Casimir bounds for a Heisenberg magnet on an infinite decorated chain of four sites per cell

Site i has spin sᵢ and spin vector Sᵢ (ħ = 1). H is the sum of h over all shifts of the site numbers by multiples of 4. Enclose the ground-state energy per cell, e₀, for
  (a) h = 2S₁·S₂ + 2S₁·S₄ + 3S₂·S₄ + 2S₂·S₅ + 3S₃·S₄ + 3S₃·S₅ + 2S₄·S₇, with all spins 1/2
  (b) h = S₁·S₂ + S₁·S₄ + S₂·S₄ + S₂·S₅ + S₃·S₄ + S₃·S₅ + S₄·S₇, with spin 5/2 on site 1; 1/2 on sites 2, 3 and 4
  (c) h = S₁·S₂ + S₁·S₄ + S₂·S₄ + 2S₂·S₅ + S₃·S₄ + 2S₃·S₅ + S₄·S₇, with spin 3/2 on site 1; 1/2 on sites 2, 3 and 4

(a) Giving each term its own lowest eigenvalue, e₀ ≥ −51/4. Larger blocks can do better, and the addition of angular momenta solves some of them. Translates of a term count as the same term.

If the spins of two groups of sites add up to p ≥ q, the scalar product of their spin vectors is at least −q(p + 1). Allowing stars (a site with some of its neighbours), write h as the sum of the left sides in
  S₂·S₄ ≥ −(1/2)·(3/2) = −3/4
  (3/2)S₅·(S₂ + S₃ + S₆ + S₈) ≥ −(3/2)·(1/2)·3 = −9/4
  (1/2)S₂·(S₁ + S₄ + S₅) ≥ −(1/2)·(1/2)·(5/2) = −5/8
  (3/2)S₇·(S₄ + S₈ + S₉) ≥ −(3/2)·(1/2)·(5/2) = −15/8
  S₄·(S₂ + S₃) ≥ −(1/2)·2 = −1
  (1/2)S₄·(S₁ + S₂ + S₃ + S₇) ≥ −(1/2)·(1/2)·3 = −3/4
The shared terms add up: 1 + 1/2 + 1 + 1/2 = 3 for S₂·S₄; 3/2 + 1/2 = 2 for S₂·S₅, S₁·S₂, S₁·S₄, S₄·S₇; 3/2 + 3/2 = 3 for S₃·S₅; 3/2 + 1 + 1/2 = 3 for S₃·S₄. So e₀ ≥ −29/4 = −7.25.

Over all pairs of a group with total spin S, Σ Sᵢ·Sⱼ = [S(S+1) − Σ sᵢ(sᵢ+1)]/2. Allowing fully connected groups, write h as the sum of the left sides in
  (1/2)S₅·(S₂ + S₃ + S₆ + S₈) ≥ −3/4
  S₂·(S₄ + S₅) ≥ −1
  (1/2)S₂·(S₁ + S₄ + S₅) ≥ −5/8
  S₃·(S₄ + S₅) ≥ −1
  (3/2)S₇·(S₄ + S₈ + S₉) ≥ −15/8
  (1/2)S₄·(S₁ + S₂ + S₃ + S₇) ≥ −3/4
  S₁·S₂ + S₁·S₄ + S₂·S₄ ≥ (3/4 − 3·(3/4))/2 = −3/4
Here 1/2 + 1 + 1/2 = 2 for S₂·S₅; 1/2 + 1 + 3/2 = 3 for S₃·S₅; 1/2 + 1/2 + 1 = 2 for S₁·S₂, S₁·S₄; 1 + 1/2 + 1/2 + 1 = 3 for S₂·S₄; 1 + 3/2 + 1/2 = 3 for S₃·S₄; 3/2 + 1/2 = 2 for S₄·S₇. So e₀ ≥ −27/4 = −6.75. Allowing bipartite blocks (two groups with every bond between them) gains nothing.

For an upper bound, take the state, repeated every four sites, with
  S₂ + S₃ (spin 1) and S₄ + S₅ (spin 1) coupled to spin 0, with scalar product −2
In a group of sites at its largest spin p, Sᵢ acts as sᵢ/p times the group's spin, and an inner bond gives sᵢsⱼ. A bond between separate factors of the state gives ⟨Sᵢᶻ⟩⟨Sⱼᶻ⟩. This gives ⟨h⟩ = 3·(−1/2) + 2·(−1/2) + 3·(−1/2) + 3·(−1/2) = −11/2 = −5.5.

Hence −6.75 ≤ e₀ ≤ −5.5, a gap of 23% of the trial energy's depth below the spectrum's mean (at 0). A ring of 12 sites gives −5.696 (uncertified).

(b) Term by term, e₀ ≥ −37/4.

Allowing stars, write h as the sum of the left sides in
  (1/2)S₅·(S₃ + S₈) ≥ −(1/2)·1·(7/2) = −7/4
  (1/2)S₂·(S₁ + S₅) ≥ −(1/2)·(1/2)·6 = −3/2
  (1/2)S₂·(S₁ + S₄ + S₅) ≥ −(1/2)·(1/2)·(13/2) = −13/8
  (1/2)S₇·(S₄ + S₈ + S₉) ≥ −(1/2)·(1/2)·(9/2) = −9/8
  (1/2)S₄·(S₁ + S₂ + S₃ + S₇) ≥ −(1/2)·(1/2)·5 = −5/4
Here 1/2 + 1/2 = 1 for S₃·S₅, S₁·S₄, S₁·S₂, S₂·S₅, S₂·S₄, S₄·S₇, S₃·S₄. So e₀ ≥ −29/4 = −7.25. Allowing fully connected groups gains nothing. Allowing bipartite blocks gains nothing.

For an upper bound, take the state, repeated every four sites, with
  S₅ and S₂ + S₃ + S₈ (spin 3/2) coupled to spin 1 up, with scalar product −21/4 and ⟨S₂ᶻ⟩ = ⟨S₃ᶻ⟩ = ⟨S₈ᶻ⟩ = −1/4, ⟨S₅ᶻ⟩ = 7/4
The moments follow from a rule: if spins p and q are coupled to total spin S with Sᶻ = S, the first has the mean z component [S(S+1) + p(p+1) − q(q+1)]/(2S + 2). This gives ⟨h⟩ = (7/4)·(−1/4) − 7/4 + (−1/4)·(−1/4) − 7/4 + (−1/4)·(−1/4) − 7/4 + (−1/4)·(−1/4) = −11/2 = −5.5.

Hence −7.25 ≤ e₀ ≤ −5.5, a gap of 32% of the trial energy's depth below the spectrum's mean (at 0). A ring of 8 sites gives −5.779.

(c) Term by term, e₀ ≥ −39/4.

Allowing stars, write h as the sum of the left sides in
  S₅·(S₂ + S₃ + S₆ + S₈) ≥ −(3/2)·3 = −9/2
  S₂·(S₄ + S₅) ≥ −(1/2)·3 = −3/2
  S₇·(S₄ + S₈ + S₉) ≥ −(1/2)·(7/2) = −7/4
Here 1 + 1 = 2 for S₂·S₅, S₃·S₅. So e₀ ≥ −31/4 = −7.75. Allowing fully connected groups gains nothing. Allowing bipartite blocks gains nothing.

For an upper bound, take the state, repeated every four sites, with
  S₂ + S₃ + S₈ (spin 3/2) and S₅ coupled to spin 0, with scalar product −15/4
This gives ⟨h⟩ = −5/4 + 2·(−5/4) + 2·(−5/4) = −25/4 = −6.25.

Hence −7.75 ≤ e₀ ≤ −6.25, a gap of 24% of the trial energy's depth below the spectrum's mean (at 0). A ring of 8 sites, which the trial state does not fit, gives −6.140.